5 bosons with Coulomb and linear forces in 2D

In the 2D continuum (ħ = 1), 5 bosons have H = Σ pᵢ²/2 + Σ (−1/rᵢⱼ + rᵢⱼ/10), with 10 pairs. Bound the lowest energy E at zero total momentum.

Final and intermediate bounds are rounded outwards (lower ones down, upper ones up), with their coefficients rounded in the safe direction. Gaps come from the printed numbers.

1. Hall and Post's identity. At zero total momentum Σ pᵢ² = Σ (pᵢ − pⱼ)²/5, so H is 2/5 of a sum over pairs of h = −∇² − 5/(2r) + r/4.

2. A Coulomb envelope. Positive powers of r are convex in 1/r, so they lie above their tangents, and −∇² − g/r ≥ −g²/(2ℓ + 1)² at angular momentum ℓ.
Touching at r = 0.2, h ≥ −∇² + 0.1 − 2.51/r ≥ 0.1 − 2.51²/1 ≥ −6.201.
So E ≥ 4(−6.201) ≥ −24.81.

3. Local energies. If φu > 0 and Q = r(h − ε)(φu)/φ ≥ 0, then h ≥ ε at that angular momentum, by Barta's inequality. The polynomial u is the series solution of Q = 0, cut off and rounded down.
ε = −6.172, φ = exp(−2.7r): Q = −ru″ − (1 − 5.4r)u′ + (0.2 − 1.118r + 0.25r²)u.
Then u = 1 + 0.2r gives Q ≥ 0.002r + 0.0264r² + 0.05r³ ≥ 0.
Hence E ≥ 4(−6.172) ≥ −24.69.

4. A trial state. With all 5 in exp(−r²/2), the relative motion has the oscillator energy 4, half of it kinetic, and Σ⟨1/rᵢⱼ⟩ = 10·√(π/2) ≥ 12.533 and Σ⟨rᵢⱼ⟩ = 10·√(π/2) ≤ 12.534.

5. The upper bound. Stretching that state by t gives ⟨H⟩ ≤ 2/t² − 12.533/t + 1.2534t. At t = 0.32, E ≤ −19.23.

Result: −24.69 ≤ E ≤ −19.23. Relative to the trial state's kinetic energy, 2/0.32² ≈ 19.5, the gaps are 28.6% (Coulomb envelope) and 28.0% (last polynomial). The pair's numerical solution, which guided each ε, would give −24.60 (uncertified).

Second case. 5 bosons have H = Σ pᵢ²/2 + Σ (−1/rᵢⱼ + rᵢⱼ/4), with 10 pairs.

1. Hall and Post's identity. At zero total momentum Σ pᵢ² = Σ (pᵢ − pⱼ)²/5, so H is 2/5 of a sum over pairs of h = −∇² − 5/(2r) + 5r/8.

2. A Coulomb envelope.
Touching at r = 0.2, h ≥ −∇² + 0.25 − 2.525/r ≥ 0.25 − 2.525²/1 ≥ −6.126.
So E ≥ 4(−6.126) ≥ −24.51.

3. Local energies.
ε = −6.04, φ = exp(−2.9r): Q = −ru″ − (1 − 5.8r)u′ + (0.4 − 2.37r + 0.625r²)u.
Then u = 1 + 0.4r gives Q ≥ 0.11r − 0.323r² + 0.25r³ ≥ 0, as 0.323² ≤ 4·0.11·0.25.
Hence E ≥ 4(−6.04) = −24.16.

4. A trial state. As in the last case.

5. The upper bound. Stretching that state by t gives ⟨H⟩ ≤ 2/t² − 12.533/t + 3.1335t. At t = 0.31, E ≤ −18.64.

Result: −24.16 ≤ E ≤ −18.64. Relative to the trial state's kinetic energy, 2/0.31² ≈ 20.8, the gaps are 28.2% (Coulomb envelope) and 26.5% (last polynomial). The pair's numerical solution would give −24.01 (uncertified).

Third case. 5 bosons have H = Σ pᵢ²/2 + Σ (−1/rᵢⱼ + rᵢⱼ), with 10 pairs.

1. Hall and Post's identity. At zero total momentum Σ pᵢ² = Σ (pᵢ − pⱼ)²/5, so H is 2/5 of a sum over pairs of h = −∇² − 5/(2r) + 5r/2.

2. A Coulomb envelope.
Touching at r = 0.2, h ≥ −∇² + 1 − 2.6/r ≥ 1 − 2.6²/1 = −5.76.
So E ≥ 4(−5.76) = −23.04.

3. Local energies.
ε = −5.40, φ = exp(−3.2r): Q = −ru″ − (1 − 6.4r)u′ + (0.7 − 4.84r + 2.5r²)u.
Then u = 1 + 0.7r gives Q ≥ 0.13r − 0.888r² + 1.75r³ ≥ 0, as 0.888² ≤ 4·0.13·1.75.
ε = −5.321, φ = exp(−3.7r): Q = −ru″ − (1 − 7.4r)u′ + (1.2 − 8.369r + 2.5r²)u.
Then u = 1 + 1.2r + 0.487r² gives Q ≥ 0.003r + 0.2492r² − 1.076r³ + 1.217r⁴ ≥ 0, as 1.076² ≤ 4·0.2492·1.217.
The first polynomial gives E ≥ 4(−5.40) = −21.6, and the last E ≥ 4(−5.321) ≥ −21.29.

4. A trial state. As in the last case.

5. The upper bound. Stretching that state by t gives ⟨H⟩ ≤ 2/t² − 12.533/t + 12.534t. At t = 0.29, E ≤ −15.80.

Result: −21.29 ≤ E ≤ −15.80. Relative to the trial state's kinetic energy, 2/0.29² ≈ 23.8, the gaps are 30.4% (Coulomb envelope), 24.4% (first polynomial) and 23.1% (last polynomial). The pair's numerical solution would give −21.19 (uncertified).